The ground-state spin of Fe₈ as a triply bridged double cubane

All 8 sites are Fe³⁺ (s = 5/2). H = Σ J Sᵢ·Sⱼ over 15 bonds (model values, cm⁻¹):
J = 50 on 1–2, 1–3, 1–4, 2–3, 2–4, 3–4, 5–6, 5–7, 5–8, 6–7, 6–8, 7–8
J = 30 on 2–7, 3–6, 4–5
Without diagonalizing, which total spin from 0 to 20 has the least energy E(S)? M is the total Sᶻ.

Bounds are rounded outwards (lower ones down, upper ones up). Differences and the percentage come from the printed bounds.

Lieb–Mattis fails on the loop 1–2–3–1, with its 3 antiferromagnetic bonds. A best collinear state turns 2, 3, 5, 8 down and frustrates 1–4, 2–3, 5–8, 6–7, for an energy −4312.5 + 2×1250 = −1812.5 and |M| = 0.

S(A) sums the spins on the sites A, and a ⊗ b → c gives the sizes of two spins and of their sum. In a coupled state Sᵢ acts as gᵢS(A) (projection theorem), with g = 1 at first. Joining A to B adds the energy K times the product S(A)·S(B), where K = Σ J gᵢgⱼ over the bonds between them:
  Align S(2,3) to 5: g = 1/2, inner bonds 50×6.25 = 312.5.
  Align S(6,7) to 5: g = 1/2, inner bonds 50×6.25 = 312.5.
  S₁ with S(2,3), 5/2 ⊗ 5 → 5/2: product (8.75 − 8.75 − 30)/2 = −15, K = 2×50×(1/2) = 50, energy −750; g scales by (8.75 − 15)/8.75 = −5/7 and 12/7.
  S(1,2,3) with S₅, 5/2 ⊗ 5/2 → 5: product (30 − 8.75 − 8.75)/2 = 6.25, K = 0, energy 0; g scales by 1/2 and 1/2.
  S(1,2,3,5) with S₄, 5 ⊗ 5/2 → 5/2: product (8.75 − 30 − 8.75)/2 = −15, K = 50×(−5/14) + 2×50×(3/7) + 30×(1/2) = 40, energy −600; g scales by (30 − 15)/8.75 = 12/7 and −5/7.
  S(1…5) with S₈, 5/2 ⊗ 5/2 → 5: product (30 − 8.75 − 8.75)/2 = 6.25, K = 50×(6/7) = 300/7, energy 1875/7; g scales by 1/2 and 1/2.
  S(1…5,8) with S(6,7), 5 ⊗ 5 → 0: product (0 − 30 − 30)/2 = −30, K = 2×30×(18/49)×(1/2) + 2×50×(3/7)×(1/2) + 2×50×(1/2)×(1/2) = 2815/49, energy −84450/49.
So min E ≤ 2×312.5 − 750 − 600 + 1875/7 − 84450/49 < −2180.6, with S = 0. A matrix-product state certifies E(0) ≤ −2259.7. Any sector with a lower bound above that is out.

Split H − 100M into solvable pieces, whose minima add up to a lower bound. M′ is a piece's own M:
  30 S₂·S₇ is least at 5/2 ⊗ 5/2 → 0: 30×(−8.75) = −262.5; likewise S₃·S₆ and S₄·S₅
  25 S(1,2,3,4)² − 100M′ is least at spin 1: 25×2 − 100×1 = −50; likewise S(5,6,7,8)²
The pieces' fields total 100 on every site. Subtract the squares' s(s+1) terms, 1750. The sum is −3×262.5 − 2×50 − 1750 = −2637.5, so at M = S, E(S) ≥ −2637.5 + 100S. That reaches −2259.7 at S ≈ 3.78, and excludes S ≥ 4.

A moment bound minimizes ⟨H⟩ requiring only ⟨O†O⟩ ≥ 0 for spin polynomials O of a given degree (at degree 3, scalars and vectors on connected sites), and that S² acts as S(S+1) in the moments used. Optimality adds two facts about a sector's lowest state: ⟨[H, Sᵢ·Sⱼ×Sₖ]⟩ = 0, and ⟨[O, [H, O]]⟩ ≥ 0 for O = Σ c Sᵢ·Sⱼ. Certified bounds on E(S) (costs are for S = 0), with a dash where one wasn't run:
S | multiplets | degree 1 (6 moments, <0.1 s) ≥ | degree 2 (59, 0.1 s) ≥ | + optimality (59, 0.2 s) ≥ | + degree 3 (305, 1 s) ≥ | trial ≤
0 | 2666 | −2537.6 | −2291.7 | −2289.4 | −2267.3 | −2259.7
1 | 7700 | −2512.6 | −2266.9 | −2264.9 | −2244.0 | −2234.4
2 | 11,900 | −2462.6 | −2217.3 | – | – | –
3 | 14,875 | −2387.6 | −2141.9 | – | – | –
The spins not listed are already excluded.

Degree 1 removes none; degree 2 removes S = 2 and 3; optimality removes none; degree 3 removes S = 1. E(0) is enclosed to 7.6 cm⁻¹ (0.34% of 2259.7). So the ground state has S = 0, as the collinear state suggests. The lowest level of another spin lies between −2244 + 2259.7 = 15.7 and −2234.4 + 2267.3 = 32.9 cm⁻¹ higher.

Uncertified, symmetrized ⟨Sᵢ·Sⱼ⟩ at S = 0 in the last relaxation (trial state in brackets), for one bond of each symmetry class: −2.95 (−2.85) on 1–2, −2.46 (−2.53) on 2–3, −7.18 (−7.15) on 2–7.